Freezing one spin at a time: a lower bound for an open chain of 15 sites in the Hubbard model

The 15 sites have one orbital each, and the 14 bonds are 1–2–…–15. The Hamiltonian is H = −t Σ hᵢⱼ + U Σ nᵢ↑nᵢ↓, where hᵢⱼ = Σσ (c†ᵢσ cⱼσ + h.c.) hops along a bond. Here t = 1 and U = 6, so energies are in units of t.

We bound E₀, the lowest energy of this finite lattice model with eight electrons, from below using only 15×15 matrices.

Bounds are rounded outwards (lower ones down, upper ones up), unless marked “about”. Gaps and percentages come from the printed numbers.

The one-electron levels are ±1.962, ±1.848, ±1.663, ±1.414, ±1.111, ±0.765, ±0.390 and 0, so eight free electrons close a shell below a gap of 0.303. Minimizing the one-body part and the interaction separately gives about −13.77. From above, the best determinant found, which breaks spin symmetry with |n↑ − n↓| up to 0.66, gives −9.194 and a matrix-product state of bond dimension 200 gives E₀ ≤ −10.723, a correlation energy of 1.529.

Every multiplet has a state with four electrons of each spin. Write H = H↑ + H↓, where H↑ has the up spins' one-body terms and half of the interaction. The down electrons don't move in H↑ (a Falicov–Kimball model), so its minimum is found by freezing them on four sites, raising those by 3, and filling the lowest four levels. H↓ has the same minimum. There are 1,365 patterns, in 693 symmetry classes, and all were bounded in interval arithmetic in 0.04 s. These are the lowest eight and the highest two. A bond is cut if just one of its ends holds a frozen electron.

frozen on | equivalent patterns | bonds cut | moving electrons there | energy ≥
{1, 2, 14, 15} | 1 | 2 | 0.04 | −6.2214
{1, 2, 3, 15} | 2 | 2 | 0.04 | −6.2174
{1, 2, 3, 4} | 2 | 1 | 0.02 | −6.1520
{1, 2, 11, 15} | 2 | 4 | 0.07 | −6.1037
{1, 2, 6, 15} | 2 | 4 | 0.07 | −6.1023
{1, 5, 6, 15} | 2 | 4 | 0.07 | −6.0939
{1, 2, 8, 15} | 2 | 4 | 0.08 | −6.0814
{1, 2, 9, 15} | 2 | 4 | 0.08 | −6.0797
{5, 7, 9, 11} | 1 | 8 | 0.27 | −5.0619
{2, 4, 12, 14} | 1 | 8 | 0.27 | −5.0499

With {1, 2, 14, 15} frozen, the filled levels are −1.937, −1.753, −1.459 and −1.072, and the next is −0.615. Before rounding, the filled levels add up to the table's first energy, so E₀ ≥ 2×(−6.2214) = −12.4428. That closes 44% of the distance from −13.77 to the upper bound and leaves 112% of the correlation energy.

Nothing yet makes the frozen and the moving electrons share one density, as the two spins do at Sᶻ = 0 in any multiplet. Adding Σ wᵢ(nᵢ↑ − nᵢ↓) to H↑ and subtracting it from H↓ leaves H unchanged, and keeps the halves mirror images. A moving electron now pays wᵢ and a frozen one −wᵢ. The table gives mean densities per spin and site for the pattern above, each rounded on its own, and tuned values of w, with w₁ = 0.

equivalent sites | frozen | moving | trial state | w
1, 15 | 1 | 0.001 | 0.22 | 0
2, 14 | 1 | 0.02 | 0.29 | 0.21
3, 13 | 0 | 0.32 | 0.28 | 0.21
4, 12 | 0 | 0.43 | 0.26 | 0.08
5, 11 | 0 | 0.31 | 0.27 | 0.27
6, 10 | 0 | 0.37 | 0.27 | 0.14
7, 9 | 0 | 0.39 | 0.28 | 0.16
8 | 0 | 0.32 | 0.26 | 0.22

lowest patterns now | bonds cut | filled levels' sum ≥ | Σw over the pattern | energy ≥
{6, 7, 8, 9} | 2 | −5.2934 | 0.68 | −5.9734
{1, 2, 14, 15} | 2 | −5.5497 | 0.42 | −5.9697
{1, 2, 3, 4} | 1 | −5.4678 | 0.5 | −5.9678
{4, 5, 6, 7} | 2 | −5.3176 | 0.65 | −5.9676
{5, 6, 7, 8} | 2 | −5.1773 | 0.79 | −5.9673
{2, 3, 4, 5} | 2 | −5.1961 | 0.77 | −5.9661

So E₀ ≥ 2×(−5.9734) = −11.9468, and the gap shrinks by 29%, to 80% of the correlation energy. For other U and electron numbers N the same steps give:

U | N | a lowest pattern at w = 0 | bonds cut | E₀ ≥ | with tuned w | E₀ ≤ (determinant)
−4 | 8 | {3, 6, 10, 13} | 8 | −22.465 | −22.343 | −20.119
0.5 | 8 | {1, 4, 8, 15} | 6 | −13.434 | −13.289 | −13.213
2 | 8 | {1, 2, 14, 15} | 2 | −12.824 | −12.456 | −11.577
4 | 8 | {1, 2, 14, 15} | 2 | −12.557 | −12.061 | −10.025
8 | 8 | {1, 2, 14, 15} | 2 | −12.380 | −11.892 | −9.153
16 | 8 | {1, 2, 14, 15} | 2 | −12.276 | −11.807 | −9.153
6 | 2 | {1} | 1 | −3.916 | −3.840 | −3.809
6 | 4 | {1, 15} | 2 | −7.537 | −7.332 | −6.886
6 | 6 | {1, 2, 15} | 2 | −10.532 | −10.235 | −8.762
6 | 10 | {1, 2, 3, 14, 15} | 2 | −12.647 | −12.170 | −8.555
6 | 12 | {1, 3, 4, 6, 7, 15} | 6 | −11.137 | −10.753 | −7.116
6 | 14 | {1, 3, 5, 7, 11, 13, 15} | 12 | −9.037 | −8.653 | −5.407